Two atoms in a one-dimensional trap with a point barrier

Atoms A and B of masses 4 and 3 move on a continuous line, each in a harmonic trap with ħ = ω = 1, at whose centre sits a fixed point barrier C. Pairs repel by gδ(x − x′), with g(AB) = 5, g(AC) = 10 and g(BC) = 1. E is the third level of odd parity.

Bounds are rounded outwards (lower ones down, upper ones up). Gaps come from the printed numbers.

In mass-scaled coordinates this is a plane oscillator, where a pair of reduced mass μ makes a δ line of strength γ = g√μ: 5√(12/7) = 6.5465 for AB, 10√4 = 20.000 for AC and 1√3 = 1.7321 for BC. Each ordering fills a wedge of angle φ, with cos²φ = (12/7) × 4/4² = 3/7 (49.11°) for BAC, cos²φ = (12/7) × 3/3² = 4/7 (40.89°) for ABC and φ = 90° for ACB. Free levels are 2, 2, 4, 4, 4, 4, 6, 6, …, and hard cores on all three pairs give 3 + 180°/90.00° in ACB, so 4 ≤ E ≤ 5.

Weinstein weakens each line by letting it act on only n Hermite modes. With G their free resolvent, each negative eigenvalue of 1/γ + G(ε) is a level lifted above ε. One mode for each line lifts this level by less than 0.01.

Rayleigh–Ritz with polynomials in each wedge's polar coordinates gives upper bounds. Gaps are relative to the shift from 4, about 0.507.
n | trial functions | lower | upper | gap | time
1 | hard cores | 4.00 | 5.00 | 197% | 70 ms
2 | 18 | 4.50 | 4.79 | 57% | 80 ms
4 | 60 | 4.50683 | 4.50715 | 0.063% | 0.10 s
8 | 126 | 4.506891 | 4.506906 | 0.0030% | 0.15 s
16 | 270 | 4.5069012 | 4.5069043 | 0.00061% | 0.33 s
32 | 432 | 4.50690348 | 4.50690424 | 0.00015% | 0.81 s
So 4.50690348 ≤ E ≤ 4.50690424. Eight modes give 4.395 without AB (whose trial ⟨V⟩ is 0.052), 4.141 without AC (whose trial ⟨V⟩ is 0.019) and 4.296 without BC (whose trial ⟨V⟩ is 0.111).

The same methods enclose the other low levels of this symmetry.
level | free | bounds (lower at n = 8) | all cores hard
lowest | 2 | [2.726625, 2.726713] | 1 + 180°/90.00° ≈ 3.000 in ACB
second | 2 | [4.146078, 4.146151] | 1 + 180°/49.11° ≈ 4.665 in BAC
fourth | 4 | [4.69785, 4.69811] | 1 + 360°/90.00° ≈ 5.000 in ACB
fifth | 4 | [5.048895, 5.048897] | 1 + 180°/40.89° ≈ 5.402 in ABC
sixth | 4 | [6.06300, 6.06337] | 3 + 180°/49.11° ≈ 6.665 in BAC

Scaling all couplings:
g(AB), g(AC), g(BC) | lower at n = 16 | upper
0.5, 1, 0.1 | 4.1041426 | 4.1041428
2.5, 5, 0.5 | 4.3699897 | 4.3699916
10, 20, 2 | 4.6416381 | 4.6416437
50, 100, 10 | 4.9409269 | 4.9409310